Effective mass along ∇x from the ground state's density, in a hexagonal lattice with plane group p31m

In the infinite continuum, H = −∇² + (∇²√ρ)/√ρ has ground state √ρ, where

ρ = 1 + 0.2 C₁ − 0.06 C₂ − 0.15 C₃
C₁ = sin(2x − y) − sin(x − 2y) − sin(x + y)
C₂ = cos 2x + cos 2y + cos(2x − 2y)
C₃ = sin(3x − 2y) + sin(3x − y) − sin(2x − 3y) − sin(2x + y) − sin(x − 3y) − sin(x + 2y)

The coordinates are the phases of the reciprocal basis vectors, in which ∇² = ∂x² + ∂x∂y + ∂y². For small k along ∇x the lowest band is φ|k|². Bound φ = m/m*, which is also a mean-field condensate's superfluid fraction at this density.

Bounds are rounded outwards (lower ones down, upper ones up). Percentages come from the printed numbers.

For periodic u, the state √ρ exp(iκ(x + u)) has energy κ²J, where J = ⟨ρ|∇(x + u)|²⟩ is a mean over the cell. The best u is exact to order κ², so φ = min J. Subdividing the cell proves 0.08 ≤ ρ ≤ 1.74, so φ ≥ 0.08. By Cauchy–Schwarz, any conserved current also gives a lower bound. A uniform one gives φ ≥ 1/⟨1/ρ⟩ ≥ 0.74. At fixed x, ρ averages to 1 − 0.06 cos 2x, so the best u(x) gives the harmonic mean of that, φ ≤ 0.999.

Any u has a residual r = ∇·ρ∇(x + u), and correcting it would lower J by exactly ⟨r (−∇·ρ∇)⁻¹ r⟩. Replacing ρ there by its extremes puts the minimum between J − R/0.08 and J − R/1.74, where R = ⟨r (−∇²)⁻¹ r⟩. These 33 waves are needed, with −∇²f = tf:

wave | t | mean square
f₁ = cos(2x − y) − cos(x + y) | 3 | 1
f₂ = sin 2x | 4 | 1/2
f₃ = sin 2y + sin(2x − 2y) | 4 | 1
f₄ = cos(3x − y) − cos(2x + y) | 7 | 1
f₅ = cos(3x − 2y) − cos(x + 2y) | 7 | 1
f₆ = cos(2x − 3y) − cos(x − 3y) | 7 | 1
f₇ = sin x | 1 | 1/2
f₈ = cos y − cos(x − y) | 1 | 1
f₉ = sin y + sin(x − y) | 1 | 1
f₁₀ = sin(2x − y) + sin(x + y) | 3 | 1
f₁₁ = sin(3x − y) + sin(2x + y) | 7 | 1
f₁₂ = sin(3x − 2y) + sin(x + 2y) | 7 | 1
f₁₃ = sin(2x − 3y) − sin(x − 3y) | 7 | 1
f₁₄ = sin 3x | 9 | 1/2
f₁₅ = cos 3y − cos(3x − 3y) | 9 | 1
f₁₆ = sin 3y + sin(3x − 3y) | 9 | 1
f₁₇ = sin(4x − 2y) + sin(2x + 2y) | 12 | 1
f₁₈ = cos(4x − y) − cos(3x + y) | 13 | 1
f₁₉ = sin(4x − y) + sin(3x + y) | 13 | 1
f₂₀ = cos(4x − 3y) − cos(x + 3y) | 13 | 1
f₂₁ = sin(4x − 3y) + sin(x + 3y) | 13 | 1
f₂₂ = sin(3x − 4y) − sin(x − 4y) | 13 | 1
f₂₃ = sin 4x | 16 | 1/2
f₂₄ = sin 4y + sin(4x − 4y) | 16 | 1
f₂₅ = sin(5x − 2y) + sin(3x + 2y) | 19 | 1
f₂₆ = cos(5x − 3y) − cos(2x + 3y) | 19 | 1
f₂₇ = sin(5x − 3y) + sin(2x + 3y) | 19 | 1
f₂₈ = cos(5x − y) − cos(4x + y) | 21 | 1
f₂₉ = sin(5x − y) + sin(4x + y) | 21 | 1
f₃₀ = sin(5x − 4y) + sin(x + 4y) | 21 | 1
f₃₁ = sin 5x | 25 | 1/2
f₃₂ = sin(6x − 3y) + sin(3x + 3y) | 27 | 1
f₃₃ = sin(6x − 2y) + sin(4x + 2y) | 28 | 1

∇x·∇C₁ = 1.5 f₁, ∇x·∇C₂ = −2 f₂ − f₃ and ∇x·∇C₃ = 2.5 f₄ + 2 f₅ − 0.5 f₆. So u = 0 has r = 0.3 f₁ + 0.12 f₂ + 0.06 f₃ − 0.375 f₄ − 0.3 f₅ + 0.075 f₆ and R = 0.3²×1/3 + 0.12²×(1/2)/4 + 0.06²×1/4 + 0.375²×1/7 + 0.3²×1/7 + 0.075²×1/7 ≈ 0.06645, giving 0.169 ≤ φ ≤ 0.962, which gains nothing from below. Next vary u in f₁ and f₄.

−∇·(C₁∇f₁) = (3/4) f₁₀ − (9/2) f₁₄ − (9/4) f₁₆ + 3 f₁₇
−∇·(C₂∇f₁) = −(3/2) f₄ + (3/2) f₆ + 3 f₁₈ + 3 f₂₀
−∇·(C₃∇f₁) = −(3/2) f₇ − (3/4) f₉ + (3/4) f₁₂ − (3/4) f₁₃ − (9/4) f₁₉ − (9/4) f₂₂ − 6 f₂₃ − 3 f₂₄ + (15/4) f₂₅ + (15/4) f₂₇
−∇·(C₁∇f₄) = 2 f₃ − (5/2) f₇ + (11/4) f₁₁ − (17/4) f₂₁ − 10 f₂₃ + (23/4) f₂₅
−∇·(C₂∇f₄) = −(3/2) f₁ − f₈ − 3 f₁₅ − 4 f₁₈ + (11/2) f₂₆ + 6 f₂₈
−∇·(C₃∇f₄) = −(1/4) f₉ + (7/4) f₁₂ + (7/4) f₁₃ + 3 f₁₇ − 4 f₂₄ − (21/4) f₂₉ − (21/4) f₃₀ − (25/2) f₃₁ + (27/4) f₃₂ + 7 f₃₃

With coefficients c₁ and c₄, J = 1 − 0.6 c₁ + 0.75 c₄ + 3 c₁² + 0.18 c₁c₄ + 7 c₄². Near its minimum, u = 0.1 f₁ − 0.05 f₄ has J ≈ 0.949 and
r = 0.0045 f₁ + 0.12 f₂ + 0.08 f₃ − 0.034 f₄ − 0.3 f₅ + 0.084 f₆ − 0.0475 f₇ + 0.003 f₈ − 0.009375 f₉ − 0.015 f₁₀ + 0.0275 f₁₁ − 0.001875 f₁₂ − 0.024375 f₁₃ + 0.09 f₁₄ + 0.009 f₁₅ + 0.045 f₁₆ − 0.0825 f₁₇ + 0.03 f₁₈ − 0.03375 f₁₉ + 0.018 f₂₀ − 0.0425 f₂₁ − 0.03375 f₂₂ − 0.19 f₂₃ − 0.015 f₂₄ + 0.11375 f₂₅ − 0.0165 f₂₆ + 0.05625 f₂₇ − 0.018 f₂₈ + 0.039375 f₂₉ + 0.039375 f₃₀ + 0.09375 f₃₁ − 0.050625 f₃₂ − 0.0525 f₃₃.
Then R ≈ 0.0231 (its largest parts being 56% from f₅, 7.8% from f₂ and 6.9% from f₃), so 0.66 ≤ φ ≤ 0.94. The best u has the symmetry of ∇x·∇ρ, and all such waves up to a cutoff give:

symmetrized waves in u | J ≤ | φ ≥ | φ ≤ | width/(1 − φ) | time
14 with t ≤ 7 | 0.929 | 0.838 | 0.925 | 103% | 1 ms
34 with t ≤ 19 | 0.922 | 0.880 | 0.920 | 47% | 2 ms
78 with t ≤ 43 | 0.9169 | 0.9071 | 0.9165 | 11% | 1 ms
175 with t ≤ 97 | 0.9155 | 0.9139 | 0.9155 | 1.9% | 6 ms
376 with t ≤ 211 | 0.91525 | 0.91507 | 0.91524 | 0.20% | 14 ms

So 1.09260 ≤ m*/m ≤ 1.09282. The table's percentages take 1 − φ as 0.08476. Second order in ρ − 1 gives 1 − 0.06645, which is provably too high, by about 22% of 1 − φ.

Changing the modulation gives:

ρ | second order | certified φ
1 + 0.1 C₁ − 0.03 C₂ − 0.075 C₃ | 0.9834 | [0.9824, 0.9825]
1 − 0.1 C₁ + 0.03 C₂ + 0.075 C₃ | 0.9834 | [0.9832, 0.9833]
1 − 0.06 C₂ − 0.15 C₃ | 0.9636 | [0.9614, 0.9615]
1 + 0.2 C₁ − 0.15 C₃ | 0.9363 | [0.9252, 0.9253]
1 + 0.2 C₁ − 0.06 C₂ | 0.9673 | [0.9658, 0.9659]